Stability against breakup of charges (+2, +2, −3, −1) of masses (5, 1.5, 1.5, 1)

Four point charges move in continuous three-dimensional space, with H = Σ pᵢ²/2mᵢ + Σᵢ<ⱼ qᵢqⱼ/rᵢⱼ and ħ = 1. Particles 1 to 4 have charges +2, +2, −3, −1 and masses 5, 1.5, 1.5, 1. E is the bottom of the spectrum, at zero total momentum. Labels such as 13 name groups of particles. Is there a bound state, and by how much?

All bounds are rounded outwards (lower ones down, upper ones up). Percentages come from the printed numbers and, except the first trial function's, are rounded down.

By the HVZ theorem the continuum starts at the lowest breakup into two fragments. A trial energy proves binding only against lower bounds on those. A fragment with no attraction counts as 0, and a pair with attraction −g/r and ν = 1/mᵢ + 1/mⱼ has −g²/(2ν). Triples are bounded below by a verified local energy (Barta) or by their pairs. Upper bounds come from Gaussians or from their own breakups. Rounded outwards:
13: g = 6, ν = 13/15, energy [−20.7693, −20.7692]
14: g = 2, ν = 1.2, energy [−1.6667, −1.6666]
23: g = 6, ν = 4/3, energy −13.5
24: g = 2, ν = 5/3, energy −1.2
123: [−23.7746, −23.7263], at least 14% below its pair 13
124: [−1.6711, −1.6666], not shown to be below its pair 14
134: [−20.8048, −20.7692], not shown to be below its pair 13
234: [−13.5285, −13.5000], not shown to be below its pair 23

The breakups are:
fragments | their charges | energy
123 + 4 | +1, −1 | [−23.7746, −23.7263]
13 + 24 | −1, +1 | [−21.9693, −21.9692]
134 + 2 | −2, +2 | [−20.8048, −20.7692]
14 + 23 | +1, −1 | [−15.1667, −15.1666]
234 + 1 | −2, +2 | [−13.5285, −13.5000]
124 + 3 | +3, −3 | [−1.6711, −1.6666]
12 + 34 | +4, −4 | 0
The lowest is 123 + 4. If the lowest breakup has oppositely charged fragments, their 1/r tail binds them. Here every breakup is of that type. So the system is bound whatever a trial function gives.

A first trial function is exp(−Σ aᵢⱼrᵢⱼ²), with a₁₃ = 13, a₁₄ = 0.11, a₂₃ = 0.83, a₂₄ = 0.15 and the rest zero. Its kinetic energy is (3/2)Σaν ≈ (3/2)(13 × 13/15 + 0.11 × 1.2 + 0.83 × 4/3 + 0.15 × 5/3) ≈ 19.13. Each ⟨1/r⟩ is √(8/(πΩ)), where Ω is the pair's resistance in a network of conductances aᵢⱼ: Ω₁₂ = 1.185, Ω₁₃ = 0.07658, Ω₁₄ = 4.241, Ω₂₃ = 1.120, Ω₂₄ = 4.058, Ω₃₄ = 4.235. The potential energy is 4 × 1.466 − 6 × 5.767 − 2 × 0.7749 − 6 × 1.508 − 2 × 0.7922 + 3 × 0.7754 ≈ −38.59. The total, about −19.46, is 18% short of −23.7746.

Sums of such Gaussians, with every aᵢⱼ locally optimized as a random search adds terms, under a growing cap on their widths, give in ball arithmetic the upper bounds U. Margins are relative, and rounded down.
Gaussians | U | margin below −23.7746 | below −23.7263 (no proof) | seconds
1 | −19.84 | −16.6% | −16.4% | 0.02
3 | −23.04 | −3.09% | −2.90% | 0.09
8 | −23.93 | 0.653% | 0.858% | 0.3
20 | −24.1190 | 1.44% | 1.65% | 0.9
60 | −24.1730 | 1.67% | 1.88% | 2.5
200 | −24.1786 | 1.69% | 1.90% | 10

U first passes −23.7746 with eight Gaussians. The system is bound, by at least 0.404. A separate splitting of H into triples gives E ≥ −24.639, so the binding energy is at most 0.913.

In the last trial state (⟨1/r⟩ is rounded so as to raise the energy, and ⟨r⟩ is uncertified):
pairs | qᵢqⱼ | ⟨1/r⟩ | ⟨r⟩ | ⟨r⟩ of the pair alone
12 | +4 | 2.3252 | 0.581 | –
13 | −6 | 6.6025 | 0.232 | 0.217
14 | −2 | 0.83069 | 1.73 | 0.900
23 | −6 | 2.8450 | 0.552 | 0.333
24 | −2 | 0.87498 | 1.72 | 1.25
34 | +3 | 0.81307 | 1.73 | –